# Ruling out fractional charges with products of consecutive integers: 5 electrons in 6 orbitals of the radical C[CH]B(C)C with its C1–C2–B–C4 dihedral at 0°

The radical C₄H₁₀B (SMILES C[CH]B(C)C, with its heavy atoms numbered from the left), turned about its C2–B bond so that the dihedral C1–C2–B–C4 is 0° (from 180°). Bond lengths in Å: C2–B 1.52; B–C4 1.59; C2–H9 1.08. We keep 5 electrons in 6 atom-centred combinations of ROHF/6-31G orbitals of the doublet, and freeze the other 34. They are 1 = sp(C2→H9), 2 = s(H9), 3 = sp(B→C4), 4 = sp(C4→B), 5 = p(C2), 6 = p(B). Only h_pp and the Coulomb integrals (pp|qq) are kept, with the mean field of the other repulsion integrals included in h.

H = Σ h_pq E_pq + ½ Σ (pq|rs) (E_pq E_rs − δ_qr E_ps), where E_pq = a†_p↑ a_q↑ + a†_p↓ a_q↓. It is defined by these rounded integrals, in millihartree, with h_pq = h_qp and (pq|rs) = (qp|rs) = (rs|pq). Any others are zero.
h11 = −1959, h22 = −1531, h33 = −1459, h44 = −1511, h55 = −1757, h66 = −1387
(11|11) = 817, (11|22) = 498, (11|33) = 275, (11|44) = 199, (11|55) = 591, (11|66) = 283, (22|22) = 816, (22|33) = 200, (22|44) = 151, (22|55) = 367, (22|66) = 210, (33|33) = 665, (33|44) = 465, (33|55) = 277, (33|66) = 501, (44|44) = 792, (44|55) = 205, (44|66) = 341, (55|55) = 565, (55|66) = 288, (66|66) = 495

Proved bounds with decimals are rounded down, and the gaps between bounds come from the printed numbers. Means, estimates and other approximate numbers below are rounded one at a time, so a list of them can miss its exact total in the last digit, and one that shows as zero may just be small. The bounds and gains that are used to compare choices come from unrounded coefficients, so a proof with rounded ones can differ from them. Choices that are combined are tuned again together, so their gains do not simply add.

With no hopping, H depends only on the occupations n_p, which are 0, 1 or 2 and add up to 5:
H = Σ h_pp n_p + ½ Σ (pp|pp) n_p (n_p − 1) + Σ_{p<q} (pp|qq) n_p n_q.
Its lowest value E belongs to the best way of assigning whole electrons to the atoms' orbitals. Finding that is hard in general, and a lower bound that is to stay tight as a real molecule's bonds are pulled apart has to solve a problem of this type. The aim is to prove which assignment is best without listing them all.

## Letting the occupations be any real numbers

Eliminate n6 with the total, and complete the square in each of the others. The weights are all positive, and the constant that is left gives E ≥ −5063.2. All the squares vanish when every orbital has the same potential, as in electronegativity equalization, which happens at
n ≈ (0.90, 0.79, 0.10, 1.33, 1.23, 0.64).

## A good assignment

Rounding these so as to keep their total gives the occupations 110111, with the energy −5012. Now try moving one electron at a time.
From 110111, the best moves change the energy by 56 for 1 → 5, 144 for 5 → 1, 23 for 6 → 3 and 101 for 6 → 4. None of them lowers it, so E ≤ −5012.

## Using that they are integers

Any sum q of occupations, with signs, is an integer, so (q − k)(q − k − 1) ≥ 0 for every integer k. Products of any two of the n_p and 2 − n_p are nonnegative too. We may subtract positive multiples of these from H, so long as its quadratic part stays positive, and complete the squares again. A product can help only if it is negative where the bound is now reached. And if the proof is to be exact, the product must be zero for the best assignment.

So in each round we use the unrounded occupations to evaluate (q − k)(q − k − 1) for every short sum q, with the k that makes it lowest, and every product of two of the n_p and 2 − n_p. Each table below has up to ten of the negative ones, picked to favour those that are short, strongly negative, and zero for our assignment. Rounding their tuned multiples can make the quadratic part negative, so we try five choices of safety margin and number of decimals, and keep the first whose bound rounds up to the highest integer.

## Round 1

With sums of up to four occupations, there are 302 products to choose from.

| product | its value there | gain, if it alone is added (computed) |
| --- | --- | --- |
| (n4 − 1)(n4 − 2) | −0.22 | 27 |
| (n5 − 1)(n5 − 2) | −0.18 | 3 |
| n2 (n2 − 1) | −0.16 | 12 |
| n6 (n6 − 1) | −0.23 | 7 |
| (n1 + n6 − 1)(n1 + n6 − 2) | −0.25 | 6 |
| (n2 + n6 − 1)(n2 + n6 − 2) | −0.25 | 10 |
| (n2 − n4 + 1)(n2 − n4) | −0.25 | 26 |
| (n3 + n4 − 1)(n3 + n4 − 2) | −0.25 | 14 |
| (n3 + n5 − 1)(n3 + n5 − 2) | −0.22 | 3 |
| (n4 + n5 − 2)(n4 + n5 − 3) | −0.25 | 11 |

Each of these is zero for 110111.

Tuning all the multiples together, and leaving out those that add little, subtract
150(n4 − 1)(n4 − 2) + 32(n5 − 1)(n5 − 2) + 95 n2 (n2 − 1) + 55(n3 + n4 − 1)(n3 + n4 − 2)
Completing the squares exactly then gives E ≥ −5013.0.

## Round 2

With the best multiples, the squares now vanish at n ≈ (0.95, 1.00, 0.00, 1.00, 1.00, 1.05).

| product | its value there | gain, if it alone is added (computed) |
| --- | --- | --- |
| (n6 − 1)(n6 − 2) | −0.05 | 0 |
| n1 (n1 − 1) | −0.05 | 1 |
| (n1 − n6 + 1)(n1 − n6) | −0.09 | 1 |
| (n1 + n2 − n6)(n1 + n2 − n6 − 1) | −0.09 | 1 |
| (n1 + n3 − n6 + 1)(n1 + n3 − n6) | −0.09 | 0 |
| (n1 + n4 − n6)(n1 + n4 − n6 − 1) | −0.09 | 1 |
| (n1 + n5 − n6)(n1 + n5 − n6 − 1) | −0.09 | 1 |
| (n1 − n2 − n6 + 2)(n1 − n2 − n6 + 1) | −0.09 | 1 |
| (n1 − n3 − n6 + 1)(n1 − n3 − n6) | −0.09 | 1 |
| (n1 − n4 − n6 + 2)(n1 − n4 − n6 + 1) | −0.09 | 1 |

Each of these is zero for 110111.

Tuning all the multiples together, and leaving out those that add little, subtract in all
165(n4 − 1)(n4 − 2) + 25(n5 − 1)(n5 − 2) + 101 n2 (n2 − 1) + 55(n3 + n4 − 1)(n3 + n4 − 2) + 19(n1 − n3 − n6 + 1)(n1 − n3 − n6)
Completing the squares exactly then gives E ≥ −5012.1.

## Result

Every assignment has an integer energy, so the bound can be rounded up. That proves that E = −5012 exactly for this Hamiltonian, and that no assignment is better than 110111. Letting the occupations be any real numbers made the first bound too low by about 51 millihartree.

# The same method for 9 electrons in 8 orbitals of the ketenyl radical

The ketenyl radical (C₂HO, SMILES [CH]=C=O, with its heavy atoms numbered from the left). It lies along z. Bond lengths in Å: C1–C2 1.25; C2–O 1.18. We keep 9 electrons in 8 atom-centred combinations of ROHF/cc-pVDZ orbitals of the doublet, and freeze the other 12. They are 1 = sp(C1→C2), 2 = sp(C2→C1), 3 = py(C2), 4 = py(O), 5 = px(O), 6 = px(C1), 7 = px(C2), 8 = py(C1). Only h_pp and the Coulomb integrals (pp|qq) are kept, with the mean field of the other repulsion integrals included in h.

H = Σ h_pq E_pq + ½ Σ (pq|rs) (E_pq E_rs − δ_qr E_ps), where E_pq = a†_p↑ a_q↑ + a†_p↓ a_q↓. It is defined by these rounded integrals, in units of 5 millihartree, with h_pq = h_qp and (pq|rs) = (qp|rs) = (rs|pq). Any others are zero.
h11 = −770, h22 = −837, h33 = −787, h44 = −784, h55 = −784, h66 = −664, h77 = −787, h88 = −668
(11|11) = 174, (11|22) = 120, (11|33) = 89, (11|44) = 50, (11|55) = 50, (11|66) = 126, (11|77) = 89, (11|88) = 126, (22|22) = 179, (22|33) = 134, (22|44) = 68, (22|55) = 67, (22|66) = 87, (22|77) = 135, (22|88) = 87, (33|33) = 133, (33|44) = 78, (33|55) = 76, (33|66) = 69, (33|77) = 119, (33|88) = 71, (44|44) = 163, (44|55) = 147, (44|66) = 42, (44|77) = 75, (44|88) = 43, (55|55) = 164, (55|66) = 43, (55|77) = 77, (55|88) = 42, (66|66) = 120, (66|77) = 71, (66|88) = 108, (77|77) = 133, (77|88) = 69, (88|88) = 121

With no hopping, H depends only on the occupations n_p, which are 0, 1 or 2 and add up to 9:
H = Σ h_pp n_p + ½ Σ (pp|pp) n_p (n_p − 1) + Σ_{p<q} (pp|qq) n_p n_q.
Its lowest value E belongs to the best way of assigning whole electrons to the atoms' orbitals.

## Letting the occupations be any real numbers

Eliminate n8 with the total, and complete the square in each of the others. The weights are all positive, and the constant that is left gives E ≥ −3866.19. All the squares vanish when every orbital has the same potential, as in electronegativity equalization, which happens at
n ≈ (0.26, 0.62, 0.98, 1.60, 1.56, 1.24, 1.21, 1.53).

## A good assignment

Rounding these so as to keep their total gives the occupations 01122111, with the energy −3792. Now try moving one electron at a time.
From 01122111, the best moves change the energy by −60 for 4 → 6, −64 for 4 → 8, −61 for 5 → 6 and −63 for 5 → 8. Take 4 → 8.
From 01112112, the best moves change the energy by 11 for 2 → 3, 8 for 2 → 7, 1 for 5 → 4 and 4 for 8 → 6. None of them lowers it, so E ≤ −3856.

## Round 1

With sums of up to four occupations, there are 968 products to choose from.

| product | its value there | gain, if it alone is added (computed) |
| --- | --- | --- |
| (n4 − 1)(n4 − 2) | −0.24 | 2.4 |
| (n5 − 1)(n5 − 2) | −0.25 | 2.9 |
| (n6 − 1)(n6 − 2) | −0.18 | 0.6 |
| (n7 − 1)(n7 − 2) | −0.17 | 0.4 |
| (n8 − 1)(n8 − 2) | −0.25 | 2.3 |
| n1 (n1 − 1) | −0.19 | 1.0 |
| n2 (n2 − 1) | −0.24 | 2.0 |
| (n1 + n6 − 1)(n1 + n6 − 2) | −0.25 | 2.3 |
| (n1 + n7 − 1)(n1 + n7 − 2) | −0.25 | 1.2 |
| (n3 + n8 − 2)(n3 + n8 − 3) | −0.25 | 1.5 |

Each of these is zero for 01112112.

Tuning all the multiples together, and leaving out those that add little, subtract
7(n4 − 1)(n4 − 2) + 7(n5 − 1)(n5 − 2) + 7(n8 − 1)(n8 − 2) + 10 n2 (n2 − 1) + 2(n3 + n8 − 2)(n3 + n8 − 3)
Completing the squares exactly then gives E ≥ −3858.69.

## Round 2

With the best multiples the quadratic part becomes flat in some directions, so the bound is now reached on a whole line or plane, and what matters is a product's mean over a distribution there. The distribution that the products so far can't rule out has means and variances of about
(0.07, 1.00, 0.79, 1.56, 1.65, 1.16, 1.01, 1.77) and (0.02, 0.00, 0.01, 0.25, 0.23, 0.07, 0.02, 0.18).

| product | its mean there | gain, if it alone is added (computed) |
| --- | --- | --- |
| n3 (n3 − 1) | −0.16 | 0.4 |
| (n1 − n3 + 1)(n1 − n3) | −0.16 | 0.3 |
| (n2 + n3 − 1)(n2 + n3 − 2) | −0.15 | 0.4 |
| (n2 − n3)(n2 − n3 − 1) | −0.16 | 0.1 |
| (n3 + n7 − 1)(n3 + n7 − 2) | −0.16 | 0.2 |
| (n4 + n5 − 3)(n4 + n5 − 4) | −0.17 | 2.2 |
| (n4 + n8 − 3)(n4 + n8 − 4) | −0.21 | 0.2 |
| (n4 − n6)(n4 − n6 − 1) | −0.19 | 0.3 |
| (n1 + n4 + n8 − 3)(n1 + n4 + n8 − 4) | −0.20 | 0.2 |
| (n2 + n4 + n8 − 4)(n2 + n4 + n8 − 5) | −0.22 | 0.1 |

Each of these is zero for 01112112.

Tuning all the multiples together, and leaving out those that add little, subtract in all
11(n4 − 1)(n4 − 2) + 4(n5 − 1)(n5 − 2) + 8(n8 − 1)(n8 − 2) + 10 n2 (n2 − 1) + 2(n2 + n3 − 1)(n2 + n3 − 2) + 19(n4 + n5 − 3)(n4 + n5 − 4)
Completing the squares exactly then gives E ≥ −3856.33.

## Result

Every assignment has an integer energy, so the bound can be rounded up. That proves that E = −3856 exactly for this Hamiltonian, and that no assignment is better than 01112112. Letting the occupations be any real numbers made the first bound too low by about 51 millihartree.